Whole electrons as constraints: formyl fluoride (CHOF) as the C–O bond stretches, (8e, 8o)

The model geometry is planar Cs, with these bond lengths in Å: C–F 1.33; C–O 1.18; C–H 1.11. Angles: O–C–F 123°, H–C–F 110°. From there C–O is set to r = 1.18, 2, 2.4 and 2.9 Å, the pieces moving rigidly. At each point H is the Coulomb Hamiltonian of 8 electrons in the 8 active orbitals of a ¹A′ CASSCF/cc-pVDZ solution, with 8 inner orbitals (7 a′, 1 a″) kept full. This finite model is defined by its integrals in double precision, and its lower bounds say nothing about the continuum.

The active orbitals are rotated to diagonalize their Löwdin population on one side of the bond, A (F, C and H), assigned to A if that exceeds ½, and made natural within each side. At 2.9 Å, A has orbitals 1, 2, 3, 4, 5 and 6 of these (Cs labels):
1 (a′): σ(C–F, C–H); C 2s 41%, F 2p 30%
2 (a′): σ(C–F, C–H); F 2p 40%, C 2p 35%
3 (a″): C 2pπ
4 (a′): on C; C 2p 61%, C 2s 29%
5 (a′): σ*(C–F, C–H); C 2p 33%, C 2s 23%, F 2p 16%
6 (a′): σ*(C–H); C 2p 46%, H 1s 38%
7 (a′): O 2p
8 (a″): O 2pπ

E(r) is H's lowest singlet eigenvalue, in millihartree (mEh) from −212.875 hartree, and the stretching energy is E(2.9 Å) − E(1.18 Å). Do the density-matrix lower bounds share out fractions of an electron, and what does it buy to forbid that?

Energy bounds are rounded outwards (lower ones down, upper ones up). The gaps and percentages that follow come from the printed numbers.

⟨H⟩ is linear in the one- and two-electron density matrices (the moments), so its minimum under conditions that every state obeys is a lower bound, here certified in interval arithmetic. The minimizing moments are called the optimum. With annihilators a, occupations n = a†a and their total N, ⟨B†B⟩ ≥ 0 for any linear combination B of monomials aa (D), a†a† (Q) or a†a (G). For aaa (T1) or a†aa (T2), the three-electron terms cancel in ⟨B†B + BB†⟩ ≥ 0. The moments are spin-invariant, and obey the sum rules ⟨X(N − 8)⟩ = ⟨XS_z⟩ = 0 for X = 1 or a†a.

A count K, meaning a sum of occupations with integer coefficients, has integer eigenvalues, so ⟨(K − j)(K − j − 1)⟩ ≥ 0 for every whole j. This cut is linear in the moments. It says that if ⟨K⟩ has the fractional part f, then K's variance is at least f(1 − f), where G only asks for 0.

Full CI gives a numerically exact trial state Ψ, and a stretching energy of 276.411 mEh. Each lower bound below is followed by its gap to the trial energy, as a share of that. N_A counts the active electrons on A, and is listed by its mean and variance (rounded and uncertified). A ! marks a variance that no state could have.
r | E ≤ | N_A in Ψ | E ≥ by DQG | its N_A | E ≥ by DQG+T1+T2 | its N_A
1.18 Å | −0.368 | 5.584, 0.625 | −12.94 (4.5%) | 5.586, 0.608 | −0.636 (0.097%) | 5.584, 0.624
2 Å | 224.09 | 5.841, 0.244 | 196.6 (9.9%) | 5.803, 0.212 | 220.54 (1.3%) | 5.822, 0.230
2.4 Å | 265.312 | 5.965, 0.077 | 243.8 (7.8%) | 5.921, 0.080 | 263.411 (0.69%) | 5.941, 0.076
2.9 Å | 276.043 | 5.996, 0.014 | 259.96 (5.8%) | 5.963, 0.018 ! | 275.486 (0.20%) | 5.989, 0.014
So at 2.9 Å, DQG shares the charge between the sides as no state or mixture of states could.

At 2.9 Å, Ψ has the leading weights |22110011⟩ 0.963, |22100021⟩ 0.0076, |11111111⟩ 0.0049, |22120001⟩ 0.0046 (digits are occupations), and the mean occupations 1.98, 1.98, 1.00, 1.00, 0.02, 0.02, 1.00, 1.00. The DQG optimum has 1.97, 1.97, 0.95, 1.02, 0.03, 0.03, 1.02, 1.02. A search over coefficients 0 and ±1 now adds, at first one at a time, cuts that are violated by over 0.001 (n with no arrow counts both spins). Each line describes the optimum under the cuts above it, only the first few are shown, and a sum marked ≈ was taken before rounding. From DQG, each line's cut is the best of up to six tried, except an opening one for N_A.

From DQG, where E ≥ 259.96:
K = N_A = n₁ + n₂ + n₃ + n₄ + n₅ + n₆ has the mean 5.963 and the variance 0.018, below 0.963×0.037 = 0.036 (in Ψ, 5.996 and 0.014). Imposing ⟨(K − 5)(K − 6)⟩ ≥ 0 gives E ≥ 260.20, with 1.5% of the gap closed.
K = n₁↑ + n₃ + n₈ − n₄ − n₇ has the mean 0.934 and the variance 0.018, below 0.934×0.066 = 0.062 (in Ψ, 0.990 and 0.015). Imposing ⟨K(K − 1)⟩ ≥ 0 gains next to nothing.
K = n₄ + n₇ + n₈ has the mean 3.040 and the variance 0.023, below 0.040×0.960 = 0.038 (in Ψ, 3.001 and 0.005). Imposing ⟨(K − 3)(K − 4)⟩ ≥ 0 gives E ≥ 260.50, with 3.4% of the gap closed so far.
K = n₃↑ + n₄↑ + n₇↑ + n₈↑ − n₃↓ − n₄↓ − n₇↓ has the mean 0.505 and the variance 0.234, below 0.505×0.495 = 0.250 (in Ψ, 0.500 and 0.257). Imposing ⟨K(K − 1)⟩ ≥ 0 gives E ≥ 260.54, with 3.6% of the gap closed so far.
K = n₂↓ + n₅↓ + n₆↓ + n₇↓ − n₂↑ − n₅↑ − n₆↑ has the mean 0.505 and the variance 0.237, below 0.505×0.495 = 0.250 (in Ψ, 0.501 and 0.261). Imposing ⟨K(K − 1)⟩ ≥ 0 gives E ≥ 260.70, with 4.6% of the gap closed so far.

At 2 Å, the orbitals are 1 [σ(C–F, C–H), a′], 2 [σ(C–F, C–H), a′], 3 [on C, a′], 4 [C 2pπ, a″], 5 [σ*(C–F, C–H), a′], 6 [σ*(C–H), a′], 7 [O 2pπ, a″] and 8 [O 2p, a′], with the first 6 on A. Ψ has the leading weights |22110011⟩ 0.662, |22010012⟩ 0.124, |22100021⟩ 0.071, |22200020⟩ 0.053, and the mean occupations 1.98, 1.97, 0.96, 0.88, 0.02, 0.02, 1.12, 1.04. The DQG optimum has 1.97, 1.97, 0.98, 0.83, 0.03, 0.03, 1.16, 1.04.

From DQG, where E ≥ 196.6:
K = n₁↑ + n₂↑ + n₄ + n₇ − n₃ − n₈ has the mean 1.944 and the variance 0.023, below 0.944×0.056 = 0.053 (in Ψ, 1.972 and 0.074). Imposing ⟨(K − 1)(K − 2)⟩ ≥ 0 gives E ≥ 196.7, with 0.4% of the gap closed.
K = n₃ + n₆↑ + n₈ has the mean 2.026 and the variance 0.015, below 0.026×0.974 = 0.025 (in Ψ, 2.014 and 0.025). Imposing ⟨(K − 2)(K − 3)⟩ ≥ 0 gives E ≥ 196.8, with 0.7% of the gap closed so far.
K = n₃↑ + n₄↑ + n₇ + n₈↑ has the mean 2.5832 and the variance 0.2353, below 0.5832×0.4168 = 0.2431 (in Ψ, 2.5597 and 0.2491). Imposing ⟨(K − 2)(K − 3)⟩ ≥ 0 gives E ≥ 197.0, with 1.5% of the gap closed so far.

The lower bounds after up to 40 such cuts each (at most 12 a round), with the share of each gap that the cut for N_A alone closes, and that all of them close (– if the search found none violated by over 0.001 at the start, or there was no gap):
r | DQG and cuts | N_A alone | all cuts | DQG+T1+T2 and cuts | N_A alone | all cuts
1.18 Å | −12.85 (4.5%) | – | 0.7% | −0.636 (0.097%) | – | –
2 Å | 197.1 (9.8%) | – | 1.8% | 220.54 (1.3%) | – | –
2.4 Å | 244.6 (7.5%) | – | 3.7% | 263.411 (0.69%) | – | –
2.9 Å | 260.98 (5.4%) | 1.5% (E ≥ 260.20) | 6.3% | 275.486 (0.20%) | – | –

At 2.9 Å, DQG with cuts (15 s, the whole search included) is still looser than DQG+T1+T2 without (6.8 s). In this orbital space the stretching energy is at least 259.96 − (−0.368) = 260.328 mEh by DQG, and at least 275.486 − (−0.368) = 275.854 by DQG+T1+T2.